N-representability conditions along a potential curve: starting from two B–C σ bonds and one empty orbital of the molecule C₂H₈BN (SMILES CBCN)

We compare three geometries.
A. The molecule C₂H₈BN (SMILES CBCN, with its heavy atoms numbered from the left). Bond lengths in Å: C1–B 1.57; B–C3 1.58.
B. The molecule C₂H₈BN, with its C1–B bond stretched from 1.57 to 2.10 Å. Bond lengths in Å: B–C3 1.58.
C. The molecule C₂H₈BN, with its C1–B bond stretched from 1.57 to 3.50 Å. Bond lengths in Å: B–C3 1.58.

We keep 4 electrons in 5 localized RHF/6-31G orbitals, and freeze the other 28. Filled in the mean field: 1 = σ(B–C3), 2 = σ(C1–B). Empty: 3 = p(B), 4 = σ*(C1–B), 5 = σ*(B–C3).

H = Σ h_pq E_pq + ½ Σ (pq|rs)(E_pq E_rs − δ_qr E_ps), where E_pq = a_p†a_q + b_p†b_q, and a and b annihilate up and down electrons. Our bounds are for this finite model, defined by these rounded integrals, with h_pq = h_qp, (pq|rs) = (qp|rs) = (rs|pq) and all others zero. Repulsion integrals under 12 were replaced by their mean field. All energies are in millihartree. H leaves out the nuclear repulsion and the frozen electrons' energy, which change with the geometry, so only the gaps can be compared between geometries. Each integral is given at A/B/C.
h11 = −1986/−1927/−1837, h22 = −1966/−1558/−1106, h33 = −1406/−1325/−1198, h44 = −1075/−1175/−1090, h55 = −1080/−1010/−921, h12 = −76/−64/−19, h14 = 51/32/9, h15 = −86/−56/−25, h24 = 97/130/157, h25 = −53/−45/−52, h45 = 61/50/38
(11|11) = 665/664/658, (11|22) = 333/293/234, (11|33) = 411/413/414, (11|44) = 359/333/298, (11|55) = 584/581/579, (22|22) = 655/522/376, (22|33) = 410/349/264, (22|44) = 580/491/365, (22|55) = 358/306/238, (33|33) = 485/484/481, (33|44) = 422/384/329, (33|55) = 420/415/410, (44|44) = 560/505/395, (44|55) = 380/346/301, (55|55) = 559/554/553
(13|13) = 25/27/29, (14|14) = 15/16/17, (15|15) = 132/131/130, (23|23) = 25/22/16, (24|24) = 130/137/154, (25|25) = 15/13/0, (34|34) = 33/27/21, (35|35) = 32/31/31, (45|45) = 23/21/20
(11|14) = 0/17/26, (11|15) = −49/−46/−41, (11|24) = −70/−83/−107, (11|25) = 27/29/34, (11|45) = −14/−14/0, (22|12) = 0/12/0, (22|14) = −25/−25/−18, (22|15) = 67/51/33, (22|24) = 43/37/44, (22|45) = −14/0/0, (33|15) = 74/72/71, (33|24) = −75/−94/−121, (33|45) = 0/0/12, (44|14) = −17/−19/−15, (44|15) = 72/63/51, (44|24) = 24/13/0, (55|14) = 0/12/19, (55|15) = −30/−34/−39, (55|24) = −73/−86/−107, (55|25) = 18/20/28
(12|14) = 0/0/−12, (12|15) = 0/12/16, (13|23) = 14/13/12, (13|34) = −15/−13/0, (13|35) = 27/27/28, (14|45) = 16/14/14, (15|24) = −23/−25/−27, (23|34) = −27/−23/−17, (23|35) = 14/12/0, (24|25) = 0/0/−12, (25|45) = −16/−15/−12, (34|35) = −15/−12/0

We want one set of conditions that bounds the energy E of the lowest singlet well at all three geometries. Which are needed where? The variational 2-RDM (two-electron reduced density matrix) lower bound, or bootstrap, is a semidefinite program. Its unknowns are the one- and two-body moments (expectation values), and it minimizes ⟨H⟩ under conditions that the true state meets. The moments that it finds, the minimizer, need not be those of any state. They can be taken real, and averaged over spin rotations and the changes of orbitals' signs that leave H unchanged. We start with the sum rules ⟨N⟩ = 4, ⟨E_pq N⟩ = 4⟨E_pq⟩ and ⟨S²⟩ = 0, and with ⟨O†O⟩ ≥ 0 for every O that removes two electrons (the P condition), adds two (Q) or moves one (G). At each step we try further conditions, going on to larger ones, up to a limit, if none gains much. We shortlist them by their results, and from that list keep the cheapest that lowers the largest gap at least three quarters as much as the best.

For orbital 1, say, α1 = a1†a1, β1 = b1†b1, α1′ = 1 − α1, n1 = E11, m1 = 2 − n1, S1 is its spin, and z1, s1 and d1 project on zero, single and double occupation. Numbers are computed in floating point unless they are called proved. Proved bounds are rounded outwards. Unproved energies and gains can be off by 1 in their last digit, as we round them so that they add up. Working uses the printed numbers, an expectation value given without working uses the unrounded moments, and a 0 may be a small number rounded.

The upper bounds come from trial states. Their main configurations are given as the number of electrons in each orbital, with their weights rounded down.
At A, the lowest singlet eigenvector is at −5273.430, with 22000 98.7%, 02002 0.53%, 20020 0.52%, 11011 0.03%, 11200 0.03%, 20200 0.02%.
At B, the lowest singlet eigenvector is at −4645.260, with 22000 96.9%, 20020 2.2%, 02002 0.52%, 11011 0.05%, 11200 0.04%, 02200 0.03%.
At C, the lowest singlet eigenvector is at −4000.494, with 22000 80.9%, 20020 17.5%, 21010 0.55%, 02002 0.43%, 20011 0.20%, 00022 0.09%.

Step 1. P, Q and G leave gaps of 0.698, 0.896 and 1.238.

We look at A. We show a few of the moments, rounded, in units of 10⁻⁴. We mostly pick ones that differ a lot from the trial state's, or that a test below depends on.
moment | meaning | trial state | minimizer
m1m2 | holes in σ(B–C3) times holes in σ(C1–B) | 9 | 90
m1n3 | holes in σ(B–C3) times electrons in p(B) | 18 | 52
m1n4 | holes in σ(B–C3) times electrons in σ*(C1–B) | 7 | 59
m2n5 | holes in σ(C1–B) times electrons in σ*(B–C3) | 7 | 61
E21² | a pair from σ(B–C3) to σ(C1–B) | 22 | 52
E41² | a pair from σ(B–C3) to σ*(C1–B) | −110 | −305
E52² | a pair from σ(C1–B) to σ*(B–C3) | −111 | −311
Against the trial state, the minimizer changes the terms of H that move no electrons by +1.01. Among the others, it saves most on moving a pair from σ(C1–B) to σ*(B–C3) (−0.30), then a pair from σ(B–C3) to σ*(C1–B) (−0.29), then two electrons from σ(B–C3) and σ(C1–B) to p(B) (−0.29).
With K = n3 + n4 + n5 electrons excited, ⟨K(K − 1)⟩/⟨K⟩ would be 1 for double excitations alone. It is 1.01 in the trial state and 1.63 in the minimizer, whose excitations come in larger bunches.

To find the numbered tests, we scan thousands of simple inequalities at the minimizer, and pick a few that it breaks, favouring short ones with a large estimated gain.

Erdahl's T2 condition is ⟨O†O + OO†⟩ ≥ 0 for any sum O of products of a creator followed by two annihilators. The three-body terms cancel.
(1) This tests the amplitude for moving a pair from σ(B–C3) to σ(C1–B) with the T2 operators u = b1†a2a4, v = b4†a4a5 and w = b2†a1a4, writing (u,v) for ⟨u†v + vu†⟩.
(u,u) = ⟨β1′α2α4 + β1α2′α4′⟩ = ⟨½ m2 − ¼ m1m2 + ¼ m1n4 − ¼ m2n4 + ⅓ S1·S2 + ⅓ S1·S4 + ⅓ S2·S4⟩ = ½(128) − ¼(90) + ¼(59) − ¼(225) + ⅓(−5) + ⅓(1) + ⅓(−2) = −2, which is already impossible
(v,v) = ⟨α4β4′α5 + α4′β4α5′⟩ = ⟨½ n4 − d4 + ⅔ S4·S5⟩ = ½(114) − 56 + ⅔(0) = 1
(w,w) = ⟨α1β2′α4 + α1′β2α4′⟩ = ⟨½ m1 − ¼ m1m2 − ¼ m1n4 + ¼ m2n4 + ⅓ S1·S2 + ⅓ S1·S4 + ⅓ S2·S4⟩ = ½(129) − ¼(90) − ¼(59) + ¼(225) + ⅓(−5) + ⅓(1) + ⅓(−2) = 81.5
(u,v) = ⟨a5†b1†b4a2⟩ = ⟨⅙ E12E54 + ⅓ E52E14⟩ = ⅙(2) + ⅓(2) = 1
(u,w) = ⟨−a2†b2†b1a1⟩ = ⟨−½ E21²⟩ = −½(52) = −26
(v,w) = ⟨a5†b2†b4a1⟩ = ⟨⅙ E21E54 + ⅓ E51E24⟩ = ⅙(11) + ⅓(−60) ≈ −18.2
For O = 3u + 2v + w, (O,O) = 9(−2) + 4(1) + 81.5 + 12(1) + 6(−26) + 4(−18.2) ≈ −149, which is impossible. The trial state gives 38. Mixing in 149/187 ≈ 80% of the trial state would repair it, so alone it can close at most that much of the gap.

We look at B.
moment | meaning | trial state | minimizer
m1m2 | holes in σ(B–C3) times holes in σ(C1–B) | 19 | 147
m2n3 | holes in σ(C1–B) times electrons in p(B) | 24 | 74
m2n4 | holes in σ(C1–B) times electrons in σ*(C1–B) | 918 | 930
m2n5 | holes in σ(C1–B) times electrons in σ*(B–C3) | 13 | 110
E41² | a pair from σ(B–C3) to σ*(C1–B) | −160 | −450
Against the trial state, the minimizer changes the terms of H that move no electrons by +1.36. Among the others, it saves most on moving a pair from σ(B–C3) to σ*(C1–B) (−0.46), then a pair from σ(C1–B) to σ*(B–C3) (−0.31), then two electrons from σ(B–C3) and σ(C1–B) to p(B) (−0.30).
⟨K(K − 1)⟩/⟨K⟩ is 1.42, against 1.02 in the trial state.

(2) An odd number of electrons in p(B) and σ*(C1–B) leaves a net spin. With Y = 2 m2 − n3 − n4 − 1 and T = S3 − S4, Y + 2Tz is odd, so its square is at least 1, and averaging over rotations gives 3Y² + 4T² ≥ 3.
⟨Y²⟩ = ⟨1 + 3 n3 + 3 n4 + 8 z2 + 2 d3 + 2 d4 − 4 m2n3 − 4 m2n4 + 2 n3n4⟩ = 10000 + 3(40) + 3(470) + 8(237) + 2(20) + 2(233) − 4(74) − 4(930) + 2(27) = 9970
⟨T²⟩ = ⟨¾ s3 + ¾ s4 − 2 S3·S4⟩ = ¾(1) + ¾(4) − 2(1) = 1.75
⟨3Y² + 4T² − 3⟩ = 3(9970) + 4(1.75) − 30000 = −83, which is impossible. The trial state gives 106. So alone it can close at most 83/189 ≈ 44% of the gap.

We look at C. The unit is now 10⁻⁵.
moment | meaning | trial state | minimizer
d3 | p(B) doubly occupied | 120 | 258
m1m2 | holes in σ(B–C3) times holes in σ(C1–B) | 607 | 2094
m1n5 | holes in σ(B–C3) times electrons in σ*(B–C3) | 2199 | 2525
m2n5 | holes in σ(C1–B) times electrons in σ*(B–C3) | 891 | 2153
E51E42 | electrons from σ(B–C3) to σ*(B–C3) and from σ(C1–B) to σ*(C1–B) | 3301 | 4671
Against the trial state, the minimizer changes the terms of H that move no electrons by +1.57. Among the others, it saves most on moving two electrons from σ(B–C3) and σ(C1–B) to σ*(C1–B) and σ*(B–C3) (−0.74), then an electron from σ(C1–B) to σ*(C1–B) (−0.48), then a pair from σ(B–C3) to σ*(C1–B) (−0.46).

(3) This tests the amplitude for moving two electrons from σ(C1–B) to σ*(C1–B) and σ*(B–C3) with the T2 operators u = b2†a1a5, v = b1†a2a4 and w = b4†a1a2.
(u,u) = ⟨α1β2′α5 + α1′β2α5′⟩ = ⟨½ m1 − ¼ m1m2 − ¼ m1n5 + ¼ m2n5 + ⅓ S1·S2 + ⅓ S1·S5 + ⅓ S2·S5⟩ = 82
(v,v) = ⟨β1′α2α4 + β1α2′α4′⟩ = ⟨½ m2 − ¼ m1m2 + ¼ m1n4 − ¼ m2n4 + ⅓ S1·S2 + ⅓ S1·S4 + ⅓ S2·S4⟩ = 122
(w,w) = ⟨α1α2β4′ + α1′α2′β4⟩ = ⟨1 − ½ m1 − ½ m2 − ½ n4 + ¼ m1m2 + ¼ m1n4 + ¼ m2n4 + ⅓ S1·S2 + ⅓ S1·S4 + ⅓ S2·S4⟩ = 81462
(u,v) = 0
(u,w) = ⟨−a5†b4†b2a2⟩ = ⟨−½ E42E52⟩ = −3103
(v,w) = ⟨a4†b4†b1a1⟩ = ⟨½ E41²⟩ = −2087
For O = 20u + 11v + w, (O,O) = 400(82) + 121(122) + 81462 + 440(0) + 40(−3103) + 22(−2087) = −41010, which is impossible. The trial state gives 24968. So alone it can close at most 41010/65978 ≈ 62% of the gap.

(4) W = 2 S2·S3 + S3·S4 vanishes unless p(B) has an unpaired electron. If only orbital 2 has one too, W ≥ −3/2, and if only 4 has, W ≥ −¾. If both have, W is ¾ in the quartet and −¾ ± ½√3 in the doublets. So, rounding down, W ≥ −(13/8) s3.
⟨(13/8) s3 + 2 S2·S3 + S3·S4⟩ = (13/8)(88) + 2(−103) + (−14) = −77, which is impossible. The trial state gives 0.

T1 is like T2, but for products of three annihilators. T2′ extends T2 by letting each of its two squares add its own single annihilators, on any of the same orbitals, to O. Braces limit O to some orbitals. Three sets in braces give the orbitals for each of O's three factors. Doublet or quartet limits O to that spin. We can ask that a few orbitals have a positive reduced density matrix, with only the electron numbers and spins that the other orbitals can complete. Its higher moments are new unknowns, shared with any other condition on those orbitals.
A condition's cost is its number of Lagrange multipliers: one for an equation or inequality, and r(r + 1)/2 for each spin block with r rows, which makes 1000 for P, Q and G. Its gain is the rise in the bound when we add it and solve again.
To search for good orbitals for a type of condition, we estimate the gains of many choices at one geometry, solve with up to three of the most promising, and list the best at that geometry. Other candidates may just take the orbitals of a numbered test. In all we solve with 22 conditions, and list 14.
condition | cost | gain at A | gain at B | gain at C | largest gap
(1) alone | 1 | 0.236 | 0.091 | 0.000 | 1.238
(2) alone | 1 | 0.014 | 0.022 | 0.000 | 1.238
(3) alone | 1 | 0.000 | 0.000 | 0.088 | 1.150
(4) alone | 1 | 0.000 | 0.022 | 0.040 | 1.198
T1 on {1,2} | 3 | 0.000 | 0.000 | 0.000 | 1.238
(1) with any coefficients | 6 | 0.242 | 0.126 | 0.000 | 1.238
(3) with any coefficients | 6 | 0.057 | 0.045 | 0.091 | 1.147
density matrix of {2,3} | 15 | 0.000 | 0.021 | 0.027 | 1.211
T2′ on {4}†{2}{4} | 22 | 0.002 | 0.006 | 0.000 | 1.238
T2 on {1,2,4}†{2}{4} | 27 | 0.066 | 0.085 | 0.000 | 1.238
(2) for every choice of orbitals | 30 | 0.023 | 0.022 | 0.000 | 1.238
(4) for every choice of orbitals | 60 | 0.008 | 0.027 | 0.040 | 1.198
quartet T2 on {1,2,4,5}†{1,5}{2,5} | 78 | 0.313 | 0.365 | 0.443 | 0.795
T1 on {4}{1,2,5}{1,2,4,5} | 84 | 0.068 | 0.041 | 0.102 | 1.136
We keep quartet T2 on {1,2,4,5}†{1,5}{2,5}, and the gaps become 0.385, 0.531 and 0.795.

Step 2. The largest gap is at C. The unit is now 10⁻⁴.
moment | meaning | trial state | minimizer
d3 | p(B) doubly occupied | 12 | 22
m1m2 | holes in σ(B–C3) times holes in σ(C1–B) | 61 | 221
m2n5 | holes in σ(C1–B) times electrons in σ*(B–C3) | 89 | 236
S2·S3 | spin correlation of σ(C1–B) and p(B) | 0 | −7
E51E42 | electrons from σ(B–C3) to σ*(B–C3) and from σ(C1–B) to σ*(C1–B) | 330 | 433

(5) The spin of σ(C1–B) can couple to p(B) only while that holds one electron, and S2·S3 is −¾ in a singlet and ¼ in a triplet. So S2·S3 ≥ −¾ s3.
⟨¾ s3 + S2·S3⟩ = ¾(6.9) + (−6.6) = −1.425, which is impossible. The trial state gives 0.

(6) This tests the amplitude for moving a pair from σ(B–C3) to σ*(B–C3) with the T2 operators u = E35a5, v = E21a3 and w = E31a1.
(u,u) = ⟨½ n3 + d5 − ½ n3n5⟩ = ½(51) + 55 − ½(45) = 58
(v,v) = ⟨m1 − ½ m1m2 − ½ m1n3 + ½ m2n3 − 2 S1·S2⟩ = 146 − ½(221) − ½(96) + ½(62) − 2(−6) = 30.5
(w,w) = ⟨1 − m1 − ½ n3 + z1 + ½ m1n3⟩ = 10000 − 146 − ½(51) + 66 + ½(96) = 9942.5
(u,v) = 0
(u,w) = ⟨½ E51²⟩ = ½(−1460) = −730
(v,w) = ⟨−E31E32⟩ = 432
For O = 10u − 7v + w, (O,O) = 100(58) + 49(30.5) + 9942.5 − 140(0) + 20(−730) − 14(432) = −3411, which is impossible. The trial state gives 3168.

We solve with 17 conditions, and list 8.
condition | cost | gain at A | gain at B | gain at C | largest gap
(6) with any coefficients | 6 | 0.000 | 0.000 | 0.039 | 0.756
density matrix of {2,3} | 15 | 0.002 | 0.013 | 0.007 | 0.788
(5) for every choice of orbitals | 20 | 0.003 | 0.014 | 0.007 | 0.788
T2 on {1}†{2}{1,4,5} | 27 | 0.005 | 0.008 | 0.010 | 0.785
T1 on {1,2,4} | 37 | 0.010 | 0.012 | 0.009 | 0.786
T1 on {2,4}{2,4}{1,2,5} | 58 | 0.001 | 0.012 | 0.067 | 0.728
quartet T2 on {1,5}†{1,2,4}{2,4,5} | 78 | 0.136 | 0.175 | 0.181 | 0.614
T2′ on {1,2,4}†{2}{4} | 84 | 0.056 | 0.068 | 0.000 | 0.795
We keep quartet T2 on {1,5}†{1,2,4}{2,4,5}, and the gaps become 0.249, 0.356 and 0.614.

Step 3. The largest gap is at C.
moment | meaning | trial state | minimizer
d3 | p(B) doubly occupied | 12 | 18
m1m2 | holes in σ(B–C3) times holes in σ(C1–B) | 61 | 226
m1n3 | holes in σ(B–C3) times electrons in p(B) | 31 | 79
m2n5 | holes in σ(C1–B) times electrons in σ*(B–C3) | 89 | 245
E51E42 | electrons from σ(B–C3) to σ*(B–C3) and from σ(C1–B) to σ*(C1–B) | 330 | 420

(7) This tests the amplitude for moving an electron from σ(C1–B) to σ*(C1–B) with the T2 operators u = b3†a2a3, v = b3†a3a4 and w = b3†a3a5.
(u,u) = ⟨α2α3β3′ + α2′α3′β3⟩ = ⟨½ n3 − d3 + ⅔ S2·S3⟩ = ½(47) − 18 + ⅔(−8) ≈ 0.2
(v,v) = ⟨α3β3′α4 + α3′β3α4′⟩ = ⟨½ n3 − d3 + ⅔ S3·S4⟩ = ½(47) − 18 + ⅔(−2) ≈ 4.2
(w,w) = ⟨α3β3′α5 + α3′β3α5′⟩ = ⟨½ n3 − d3 + ⅔ S3·S5⟩ = ½(47) − 18 + ⅔(0) = 5.5
(u,v) = ⟨−a4†a2α3 + a4†a2β3⟩ = ⟨⅙ E42n3 + ⅓ E32E43⟩ = ⅙(11) + ⅓(9) ≈ 4.8
(u,w) = ⟨−a5†a2α3 + a5†a2β3⟩ = ⟨⅙ E52n3 + ⅓ E32E53⟩ = ⅙(2) + ⅓(5) = 2
(v,w) = ⟨a5†a4α3 − a5†a4β3⟩ = ⟨−⅙ E54n3 − ⅓ E34E53⟩ = −⅙(−15) − ⅓(17) ≈ −3.2
For O = 3u − 2v − w, (O,O) = 9(0.2) + 4(4.2) + 5.5 − 12(4.8) − 6(2) + 4(−3.2) ≈ −58, which is impossible. The trial state gives 0.

(8) This tests the amplitude for moving a pair from σ(B–C3) to σ*(B–C3) with the T2′ operators u = m1a5, v = n3a5 and w = E51a1.
(u,u) = ⟨m1 + 2 z1⟩ = 142 + 2(64) = 270
(v,v) = ⟨n3 + 2 d3⟩ = 47 + 2(18) = 83
(w,w) = ⟨1 − m1 − ½ n5 + z1 + ½ m1n5⟩ = 10000 − 142 − ½(139) + 64 + ½(230) = 9967.5
(u,v) = ⟨m1n3⟩ = 79
(u,w) = ⟨E51²⟩ = −1463
(v,w) = 0
For O = 14u − 13v + 2w, (O,O) = 196(270) + 169(83) + 4(9967.5) − 364(79) + 56(−1463) − 52(0) = −3867, which is impossible. The trial state gives 4575. So alone it can close at most 3867/8442 ≈ 46% of the gap.

We solve with 37 conditions, and list 12. From a long list like this one we also drop some at random, but never the best of all at that geometry.
condition | cost | gain at A | gain at B | gain at C | largest gap
(7) alone | 1 | 0.000 | 0.001 | 0.036 | 0.578
(8) alone | 1 | 0.000 | 0.000 | 0.010 | 0.604
(7) with any coefficients | 6 | 0.000 | 0.003 | 0.037 | 0.577
(8) with any coefficients | 6 | 0.000 | 0.000 | 0.011 | 0.603
density matrix of {3,4} | 15 | 0.020 | 0.018 | 0.000 | 0.614
T2′ on {1,2} | 81 | 0.000 | 0.000 | 0.000 | 0.614
T1 on {4}{1,2,3}{1,2,3,4} | 84 | 0.044 | 0.045 | 0.000 | 0.614
T1 on {2,5}{1,2,4}{1,4,5} | 181 | 0.004 | 0.013 | 0.045 | 0.569
T1 on {1,2,3,5} | 220 | 0.053 | 0.050 | 0.093 | 0.521
density matrix of {1,2,4,5} | 475 | 0.237 | 0.332 | 0.538 | 0.076
all of T1 | 875 | 0.198 | 0.255 | 0.434 | 0.180
T2 on {1,2,4,5}†{2,5}{1,2,4,5} | 1386 | 0.152 | 0.205 | 0.356 | 0.258
We keep the density matrix of {1,2,4,5}, and the gaps become 0.012, 0.024 and 0.076.

The non-parallelity error, the largest gap less the smallest, has gone from 0.540 to 0.064. For comparison, P, Q and G would leave 0.113, 0.168 and 0.278 with all of T1 at a cost of 875, or 0.002, 0.003 and 0.002 with all of T2′ at a cost of 10455.

For the conditions that we kept, the Lagrange multipliers write H as a constant plus terms with nonnegative expectation values (a sum-of-squares certificate, too long to print). Rounding them and the trial states, checking in exact arithmetic and rounding the result outwards proves −5273.443 ≤ E(A) ≤ −5273.430, −4645.285 ≤ E(B) ≤ −4645.259 and −4000.571 ≤ E(C) ≤ −4000.493.
Evaluating the certificate in the trial state shows where the remaining gap at C is, rounded so as to add up: 0.008 in P, 0.013 in Q, 0.026 in G and 0.029 in the density matrix of {1,2,4,5}. The other conditions have under 0.001 each.